11 repelling beads joined by 13 springs

Classical beads a to k move in three dimensions. Each of the springs ab, ak, bc, cd, cj, ck, de, ef, fg, fi, fj, gh, hi has the energy r²/2, and each of the 55 pairs of beads adds 1/r, r being their distance. Springs can cross. Enclose the lowest energy E₀.

Bounds are rounded outwards (lower ones down, upper ones up), the best c down, and energies in other dimensions up. Unless stated otherwise, gaps come from the printed bounds.

For any w > 0, 1/r ≥ m(w) − wr²/2 with m = (3/2)w^(1/3), and equality at w = 1/r³. Giving each pair a weight w leaves Σ m(w) plus a quadratic form in the positions, with the matrix Ω = L − L(w), where L is the springs' graph Laplacian and L(w) that of the weights. So Ω ⪰ 0 proves E₀ ≥ Σ m(w).

Equal weights. The degrees are 2, 2, 4, 2, 2, 4, 2, 2, 2, 2, 2, and det(λ − L) = λ(λ − 2)²(λ⁴ − 11λ³ + 39λ² − 48λ + 10)(λ⁴ − 11λ³ + 39λ² − 52λ + 22). Its lowest nonzero root, 0.2589, must cover the eigenvalue 11w of L(w), so w = 0.02353 (rounded down) and E₀ ≥ 23.64.

Paths. There are 13, 17, 12, 8, 4, 1 pairs at graph distances D = 1, 2, 3, 4, 5, 6. Try w = c/D³. By Cauchy–Schwarz a pair's r² is at most D times the sum of r² along a shortest path, so it loads each spring there by c/D², shared equally among such paths. The loads, divided by c, are
cj fj: 1 + 4/4 + 5/9 + 6/16 + 4/25 + 1/36 = 3.1183
cd ef: 1 + 4/4 + 3/9 + 1/16 = 2.3958
bc ck fg fi: 1 + 3/4 + 3/9 + 3/16 + 2/25 + (1/2)/36 = 2.3647
de: 1 + 2/4 + 4/9 + 2/16 = 2.0694
ab ak gh hi: 1 + 1/4 + 1/9 + 1/16 + 1/25 + (1/2)/36 = 1.4775
Loads up to 1 keep Ω ⪰ 0, so c ≈ 0.3207. The unrounded c gives m ≈ 1.0267, 0.5134, 0.3422, 0.2567, 0.2053, 0.1711 and E₀ ≥ 29.22. Testing Ω directly allows c = 0.4258, for 32.12.

Free weights. E is convex in the Gram matrix of the beads, so its minimum in 10 dimensions is easy to find, and its unrounded distances give the best w, here rounded down.
pairs | D | r | w | m | r in 3D
ab ak gh hi | 1 | 1.130 | 0.693 | 1.3274 | 1.13
bc ck fg fi | 1 | 1.385 | 0.375 | 1.0817 | 1.39
cd ef | 1 | 1.390 | 0.372 | 1.0788 | 1.39
cj fj | 1 | 1.574 | 0.256 | 0.9524 | 1.57
de | 1 | 1.286 | 0.47 | 1.1662 | 1.29
ac fh | 2 | 2.100 | 0.107 | 0.7121 | 2.10
bd dk eg ei | 2 | 2.536 | 0.0613 | 0.5914 | 2.54
bj gj ij jk | 2 | 2.775 | 0.0468 | 0.5406 | 2.78
bk gi | 2 | 1.373 | 0.386 | 1.0922 | 1.37
ce df | 2 | 2.408 | 0.0716 | 0.6229 | 2.41
cf | 2 | 3.008 | 0.0367 | 0.4985 | 3.01
dj ej | 2 | 1.684 | 0.209 | 0.8902 | 1.68
ad eh | 3 | 3.291 | 0.028 | 0.4555 | 3.29
aj hj | 3 | 3.559 | 0.0221 | 0.4209 | 3.56
be dg di ek | 3 | 3.650 | 0.0205 | 0.4105 | 3.65
bf cg ci fk | 3 | 4.247 | 0.013 | 0.3527 | 4.25
ae dh | 4 | 4.470 | 0.0111 | 0.3346 | 4.47
af ch | 4 | 5.081 | 0.00762 | 0.2952 | 5.08
bg bi gk ik | 4 | 5.448 | 0.00618 | 0.2753 | 5.36–5.53
ag ai bh hk | 5 | 6.279 | 0.00403 | 0.2387 | 6.28
ah | 6 | 7.118 | 0.00277 | 0.2107 | 7.12
Ω has the diagonal 0.427, 0.388, 2.373, 0.675, 0.675, 2.373, 0.388, 0.427, 0.388, 0.839, 0.388, and exact elimination finds only the positive pivots 0.427, 0.167, 0.552, 0.387, 0.130, 0.256, 0.04, 0.007, 0.003, 0.002. So E₀ ≥ 34.858. Weights of 14 digits (0.01 s) give 34.88132, and with the best of 150 descents in 3D,
34.88132 ≤ E₀ ≤ 34.88161.

Relative to the upper bound, the gap is 32% with equal weights, 16% with paths, 7.9% with the best c and 0.00083% with free weights. The relaxed optimum spans 4 dimensions (numerically), with Σx² = 59.4, 3.23, 0.943, 0.943 along its principal axes. The trial has Σx² = 59.4, 3.23, 1.89. Of the gap, from unrounded values, under 0.1% is the quadratic form Ω, and the tangents lose over 99.9%, led by the row of bg (99.9%). The best energies found in 1D (40.2647) and in 2D (34.9170) obey the same bound.